Covering a molecule with small reduced density matrices: 11 electrons in 8 orbitals of O=CH···H···F with H1 1.22 Å from C and 1.33 Å from F

The reacting complex O=CH···H···F, with H1 1.22 Å from C and 1.33 Å from F, in a straight line. It lies in the xy plane. Bond lengths in Å: C–O 1.19. We keep 11 electrons in 8 localized ROHF/6-31G orbitals of the doublet, and freeze the other 14. Filled in the mean field: 1 = p(F), 2 = p(O), 3 = πz(C–O), 4 = σ(H1–C), 5 = p′(F). Half filled: 6 = pz(F). Empty: 7 = πz*(C–O), 8 = σ*(H1–C).

H = Σ h_pq E_pq + ½ Σ (pq|rs)(E_pq E_rs − δ_qr E_ps), where E_pq = a_p†a_q + b_p†b_q, and a and b annihilate up and down electrons. Our bounds are for this finite model, defined by these rounded integrals, with h_pq = h_qp, (pq|rs) = (qp|rs) = (rs|pq) and all others zero. Repulsion integrals under 4 were replaced by their mean field. All energies are in millihartree.
h11 = −5411, h22 = −3793, h33 = −3772, h44 = −4139, h55 = −5354, h66 = −5400, h77 = −3461, h88 = −3550, h12 = −10, h14 = 65, h18 = −230, h24 = −70, h25 = −1, h28 = 40, h36 = −22, h37 = 132, h45 = −1, h48 = −107, h67 = 18
(11|11) = 916, (11|22) = 164, (11|33) = 175, (11|44) = 307, (11|55) = 828, (11|66) = 839, (11|77) = 192, (11|88) = 384, (22|22) = 761, (22|33) = 572, (22|44) = 305, (22|55) = 160, (22|66) = 160, (22|77) = 502, (22|88) = 307, (33|33) = 566, (33|44) = 361, (33|55) = 170, (33|66) = 170, (33|77) = 531, (33|88) = 348, (44|44) = 673, (44|55) = 286, (44|66) = 286, (44|77) = 440, (44|88) = 619, (55|55) = 924, (55|66) = 844, (55|77) = 186, (55|88) = 355, (66|66) = 951, (66|77) = 186, (66|88) = 357, (77|77) = 562, (77|88) = 415, (88|88) = 634
(14|14) = 7, (15|15) = 46, (16|16) = 46, (18|18) = 40, (23|23) = 26, (24|24) = 5, (27|27) = 15, (28|28) = 18, (34|34) = 15, (37|37) = 167, (38|38) = 8, (47|47) = 35, (48|48) = 153, (56|56) = 47, (58|58) = 6, (68|68) = 6, (78|78) = 20
(11|12) = −6, (11|14) = 9, (11|18) = 112, (11|24) = −12, (11|28) = −26, (11|36) = 9, (11|37) = 24, (11|48) = 82, (11|67) = −9, (22|18) = −21, (22|24) = 17, (22|28) = 70, (22|36) = −8, (22|37) = −171, (22|48) = −50, (22|67) = 5, (33|14) = 6, (33|18) = −25, (33|24) = 16, (33|28) = 34, (33|36) = −7, (33|37) = −93, (33|48) = −73, (33|67) = 4, (44|12) = 7, (44|14) = −10, (44|18) = −56, (44|24) = −8, (44|28) = −37, (44|37) = 98, (44|48) = −19, (55|12) = −6, (55|14) = 9, (55|18) = 102, (55|24) = −11, (55|28) = −23, (55|36) = 9, (55|37) = 21, (55|48) = 70, (55|67) = −9, (66|12) = −6, (66|14) = 10, (66|18) = 105, (66|24) = −11, (66|28) = −23, (66|36) = 10, (66|37) = 22, (66|48) = 71, (66|67) = −11, (77|14) = 8, (77|18) = −32, (77|24) = 13, (77|28) = 18, (77|36) = −6, (77|37) = −8, (77|48) = −101, (88|12) = 7, (88|14) = −18, (88|18) = −46, (88|24) = −11, (88|28) = −39, (88|37) = 80, (88|48) = 30
(14|18) = 10, (14|48) = −25, (15|58) = 8, (16|68) = 9, (18|28) = 4, (18|37) = −9, (23|27) = −18, (23|78) = −5, (24|48) = −18, (28|37) = −39, (28|48) = −12, (34|38) = −10, (34|47) = 23, (34|78) = −15, (37|48) = −32, (38|47) = −14, (38|78) = 11, (47|78) = −23

We want to raise a lower bound on the energy E of the lowest doublet by treating small clusters of orbitals exactly. Which clusters should they be, and how much does it matter that they agree where they overlap? The variational 2-RDM (two-electron reduced density matrix) lower bound, or bootstrap, is a semidefinite program. Its unknowns are the one- and two-body moments (expectation values), and it minimizes ⟨H⟩ under conditions that the true state meets. The moments that it finds, the minimizer, need not be those of any state. They can be taken real, and averaged over spin rotations and the changes of orbitals' signs that leave H unchanged. For an open shell, averaging over rotations makes the program smaller but the bound weaker. We start with the sum rules ⟨N⟩ = 11, ⟨E_pq N⟩ = 11⟨E_pq⟩ and ⟨S²⟩ = ¾, and with ⟨O†O⟩ ≥ 0 for every O that removes two electrons (the P condition), adds two (Q) or moves one (G). At each step we try several further conditions, and keep the cheapest that gains at least half as much as the best.

For orbital 1, say, α1 = a1†a1, β1 = b1†b1, α1′ = 1 − α1, n1 = E11, m1 = 2 − n1, q1 = n1 − 1, S1 is its spin, and z1, s1 and d1 project on zero, single and double occupation. A configuration lists the number of electrons in each orbital. The upper bound comes from a trial state, here the lowest doublet eigenvector, at −28953.102. Its main configurations, with their weights rounded down, are 12222200 81.7%, 22212200 8.3%, 12022220 3.3%, 21222200 3.1%, 12202202 0.66%, 12212201 0.50%. Numbers are computed in floating point unless they are called proved. Proved bounds are rounded outwards. Unproved energies and gains can be off by 1 in their last digit, as we round them so that they add up. Working uses the printed numbers, an expectation value given without working uses the unrounded moments, and a 0 may be a small number rounded.

Step 1. P, Q and G give −28965.098, which leaves a gap of 11.996. We show a few of the moments, rounded, in units of 10⁻⁴. We mostly pick ones that differ a lot from the trial state's, or that a test below depends on.
moment | meaning | trial state | minimizer
d8 | σ*(H1–C) doubly occupied | 77 | 146
m2 | holes in p(O) | 427 | 741
m4n8 | holes in σ(H1–C) times electrons in σ*(H1–C) | 416 | 619
S1·S3 | spin correlation of p(F) and πz(C–O) | −5 | 118
S1·S8 | spin correlation of p(F) and σ*(H1–C) | −71 | −218
E81 | an electron from p(F) to σ*(H1–C) | −419 | −656
E84² | a pair from σ(H1–C) to σ*(H1–C) | −1567 | −1941
Against the trial state, the minimizer changes the terms of H that move no electrons by +24.74. Among the others, it saves most on moving an electron from p(F) to σ*(H1–C) (−9.09), then a pair from σ(H1–C) to σ*(H1–C) (−5.73), then an electron from πz(C–O) to πz*(C–O) (−5.45).

Erdahl's T1 condition is ⟨O†O + OO†⟩ ≥ 0 for any sum O of products of three annihilators. The three-body terms cancel. T2 is like T1, but for products of a creator followed by two annihilators. The negative eigenvalues of the whole T1 matrix, over spin orbitals, add up to −2129 in those units, with most weight on products of the orbitals 148 (19%), 137 (13%), 348 (7%) and 128 (7%). Those of T2 add up to −10380, led by 8†18 (5%), 7†48 (4%), 3†48 (4%) and 1†48 (3%).

To find the numbered tests, we scan thousands of simple inequalities at the minimizer, and pick a few that it breaks, favouring short ones with a large estimated gain.

(1) This tests the spins and occupations of p(F), σ(H1–C) and σ*(H1–C) with the T1 operators u = a1a4b8 and v = b1a4a8, writing (u,v) for ⟨u†v + vu†⟩.
(u,u) = ⟨α1α4β8 + α1′α4′β8′⟩ = ⟨¼ m4 + ¼ n8 − ¼ q1m4 + ¼ q1n8 − ¼ m4n8 + ⅓ S1·S4 − ⅓ S1·S8 − ⅓ S4·S8⟩ = ¼(1280) + ¼(389) − ¼(1012) + ¼(37) − ¼(619) + ⅓(−33) − ⅓(−218) − ⅓(−32) ≈ 91
(v,v) = ⟨β1α4α8 + β1′α4′α8′⟩ = ⟨¼ m4 + ¼ n8 − ¼ q1m4 + ¼ q1n8 − ¼ m4n8 − ⅓ S1·S4 − ⅓ S1·S8 + ⅓ S4·S8⟩ = ¼(1280) + ¼(389) − ¼(1012) + ¼(37) − ¼(619) − ⅓(−33) − ⅓(−218) + ⅓(−32) ≈ 92
(u,v) = ⟨−a1†b8†b1a8⟩ = ⟨⅔ S1·S8⟩ = ⅔(−218) ≈ −145
For O = u + v, (O,O) = 91 + 92 + 2(−145) = −107, which is impossible. The trial state gives 33.

(2) An odd number of electrons in p(F) leaves a net spin. With Y = q1 and T = S1 + 2 S8, Y + 2Tz is odd, so its square is at least 1, and averaging over rotations gives 3Y² + 4T² ≥ 3.
⟨Y²⟩ = ⟨1 − s1⟩ = 10000 − 8354 = 1646
⟨T²⟩ = ⟨¾ s1 + 3 s8 + 4 S1·S8⟩ = ¾(8354) + 3(97) + 4(−218) = 5684.5
⟨3Y² + 4T² − 3⟩ = 3(1646) + 4(5684.5) − 30000 = −2324, which is impossible. The trial state gives 875.

We can ask that a few orbitals have a positive reduced density matrix, with only the electron numbers and spins that the other orbitals can complete. Its higher moments are new unknowns, shared with any other condition on those orbitals.
A condition's cost is its number of Lagrange multipliers: one for an equation or inequality, and r(r + 1)/2 for each spin block with r rows, which makes 6304 for P, Q and G. Its least eigenvalue is that of its matrix at the current minimizer, in the moments' units, with a row for each distinct product of operators. Its gain is the rise in the bound when we add it and solve again. A density matrix has a row for each allowed state. Higher moments are chosen to make the least eigenvalue as large as possible, even where kept conditions share them.
We rank the small sets of orbitals by an estimate of their gain, and try the leading ones and a few others. Once we have kept two sets of four orbitals, we rank only sets of three, and try a set of four only if a test points to it or it was a runner-up in the last step.
condition | cost | least eigenvalue | gain
density matrix of {1,8} | 15 | −25 | 1.738
density matrix of {1,2,8} | 104 | −7.2 | 2.875
density matrix of {1,4,8} | 104 | −7.8 | 3.629
density matrix of {1,5,6} | 104 | 0 | 0.000
density matrix of {1,7,8} | 104 | −8.3 | 1.939
density matrix of {1,2,4,8} | 847 | −3.2 | 6.630
density matrix of {1,4,7,8} | 847 | −2.8 | 5.612
We keep the density matrix of {1,4,8}, and the gap falls to 8.367.

T2′ extends T2 by letting each of its two squares add its own single annihilators, on any of the same orbitals, to O. Braces limit O to some orbitals. Doublet or quartet limits O to that spin. Three-positivity is ⟨O†O⟩ ≥ 0 for every O with terms of degree one and three, with the three-body moments as new unknowns.
How much of that density matrix was needed? Each of these follows from it, and is tried in its place.
condition | cost | least eigenvalue | gain | part of its gain
T1 on {1,4,8} | 37 | −76 | 1.953 | 54%
quartet T2 on {1,4,8} | 45 | −124 | 2.883 | 79%
density matrices of {1,4}, {1,8} and {4,8} | 45 | −25 | 1.818 | 50%
T2′ on {1,4,8} | 606 | −124 | 3.276 | 90%
T1 on {1,4,8} plus T2′ on {1,4,8} | 643 | – | 3.391 | 93%
three-positivity on {1,4,8} | 1094 | −93 | 3.602 | 99%

Step 2.
moment | meaning | trial state | minimizer
d8 | σ*(H1–C) doubly occupied | 77 | 110
m6 | holes in pz(F) | 8 | 156
s1 | p(F) singly occupied | 8735 | 8447
S2·S8 | spin correlation of p(O) and σ*(H1–C) | −28 | −75
E82E73 | electrons from p(O) to σ*(H1–C) and from πz(C–O) to πz*(C–O) | 1016 | 1624

(3) The spin of σ*(H1–C) can't pair fully with p(F) and p(O) at once. They have spin j ≤ 1, and its product with a spin ½ is at least −(j + 1)/2. So S8·(S1 + S2) ≥ −s8.
⟨s8 + S1·S8 + S2·S8⟩ = 141 + (−85) + (−75) = −19, which is impossible. The trial state gives 68.

An independent density matrix keeps its higher moments to itself, which matters only if it has two or more orbitals in common with another.
condition | cost | least eigenvalue | gain if independent | gain
density matrix of {1,2,8} | 104 | −2.1 | 0.672 | 0.799
density matrix of {1,3,7} | 104 | −5.0 | – | 0.160
density matrix of {1,5,7} | 104 | −1.1 | – | 0.000
density matrix of {3,7,8} | 104 | −2.3 | – | 0.259
density matrix of {1,2,4,8} | 847 | −1.3 | 3.001 | 3.001
density matrix of {3,4,7,8} | 847 | −1.3 | 1.658 | 2.323
We keep the density matrix of {1,2,4,8}, and the gap falls to 5.366.

Step 3.
moment | meaning | trial state | minimizer
m6 | holes in pz(F) | 8 | 115
m3n7 | holes in πz(C–O) times electrons in πz*(C–O) | 1614 | 1718
m4n7 | holes in σ(H1–C) times electrons in πz*(C–O) | 152 | 396
S1·S3 | spin correlation of p(F) and πz(C–O) | −5 | 61
E84² | a pair from σ(H1–C) to σ*(H1–C) | −1567 | −1723

The negative eigenvalues of T1 add up to −843, led by 137 (15%), 478 (12%), 347 (12%) and 148 (8%). Those of T2 add up to −4602, led by 7†37 (6%), 3†48 (5%), 8†37 (5%) and 4†37 (4%).

(4) This tests the amplitude for moving two electrons from σ(H1–C) and πz*(C–O) to πz(C–O) and σ*(H1–C) with the T1 operators u = a3b4a7, v = a3b3a8 and w = a4a7b7.
(u,u) = ⟨α3β4α7 + α3′β4′α7′⟩ = ⟨½ n7 + ¼ m3m4 − ¼ m3n7 − ¼ m4n7 − ⅓ S3·S4 + ⅓ S3·S7 − ⅓ S4·S7⟩ = ½(959) + ¼(317) − ¼(1718) − ¼(396) − ⅓(−37) + ⅓(−56) − ⅓(15) ≈ 18.9
(v,v) = ⟨α3β3α8 + α3′β3′α8′⟩ = ⟨½ n8 + z3 − ½ m3n8⟩ = ½(368) + 386 − ½(134) = 503
(w,w) = ⟨α4α7β7 + α4′α7′β7′⟩ = ⟨½ m4 + d7 − ½ m4n7⟩ = ½(1245) + 433 − ½(396) = 857.5
(u,v) = ⟨a8†b3†b4a7⟩ = ⟨⅓ E34E87 + ⅙ E84E37⟩ = ⅓(371) + ⅙(−89) ≈ 109
(u,w) = ⟨−a4†b7†b4a3⟩ = ⟨⅙ E73m4 − ⅓ E74E43⟩ = ⅙(121) − ⅓(−193) = 84.5
(v,w) = 0
For O = 9u − 2v − w, (O,O) = 81(18.9) + 4(503) + 857.5 − 36(109) − 18(84.5) + 4(0) ≈ −1045, which is impossible. The trial state gives 1382.

condition | cost | least eigenvalue | gain if independent | gain
density matrix of {1,3,7} | 104 | −4.5 | – | 0.075
density matrix of {1,6,7} | 104 | −0.37 | – | 0.001
density matrix of {3,4,7} | 104 | −1.1 | – | 0.104
density matrix of {3,6,7} | 104 | −0.66 | – | 0.037
density matrix of {2,3,4,7} | 847 | −1.0 | 1.200 | 1.203
density matrix of {3,4,7,8} | 847 | −1.4 | 1.218 | 1.651
We keep the density matrix of {3,4,7,8}, and the gap falls to 3.715.

Step 4.
moment | meaning | trial state | minimizer
m6 | holes in pz(F) | 8 | 116
s1 | p(F) singly occupied | 8735 | 8540
S6·S7 | spin correlation of pz(F) and πz*(C–O) | −5 | −74
E73 | an electron from πz(C–O) to πz*(C–O) | 368 | 344
E81 | an electron from p(F) to σ*(H1–C) | −419 | −481
Against the trial state, the minimizer changes the terms of H that move no electrons by +7.95. Among the others, it saves most on moving an electron from πz(C–O) to πz*(C–O) (−1.96), then an electron from p(F) to σ*(H1–C) (−1.76), then a pair from σ(H1–C) to σ*(H1–C) (−1.61).

condition | cost | least eigenvalue | gain if independent | gain
density matrix of {1,2,3} | 104 | −0.28 | 0.000 | 0.000
density matrix of {1,3,7} | 104 | −2.0 | 0.042 | 0.043
density matrix of {1,6,8} | 104 | −0.13 | 0.009 | 0.011
density matrix of {3,6,7} | 104 | −0.36 | 0.006 | 0.027
density matrix of {2,3,4,7} | 847 | −0.43 | 0.457 | 0.600
We keep the density matrix of {2,3,4,7}, and the gap falls to 3.115.

In one more step we solve with 4 conditions, but the one that we would keep narrows the gap by only 2%. We stop without it.

These four additions cost 2645. Leaving out each addition in turn would lose 0.000, 2.413, 1.048 and 0.600. So the density matrix of {1,4,8} could now be dropped. For comparison, P, Q and G would leave 5.798 with all of T1 at a cost of 15792, or 0.377 with all of T2′ at a cost of 164856.

For the member of the multiplet with Sz = S, which S₊ annihilates, instead of the average over rotations, P, Q and G alone would cost 18200 and leave an energy gap of 6.083.

For the conditions that we kept, the Lagrange multipliers write H as a constant plus terms with nonnegative expectation values (a sum-of-squares certificate, too long to print). Rounding them and the trial state, checking in exact arithmetic and rounding the result outwards proves −28956.218 ≤ E ≤ −28953.102.
Evaluating the certificate in the trial state shows where the remaining gap is, rounded so as to add up: 0.042 in P, 0.426 in Q, 1.371 in G, 0.078 in the density matrix of {1,4,8}, 0.643 in the density matrix of {1,2,4,8}, 0.303 in the density matrix of {3,4,7,8} and 0.252 in the density matrix of {2,3,4,7}.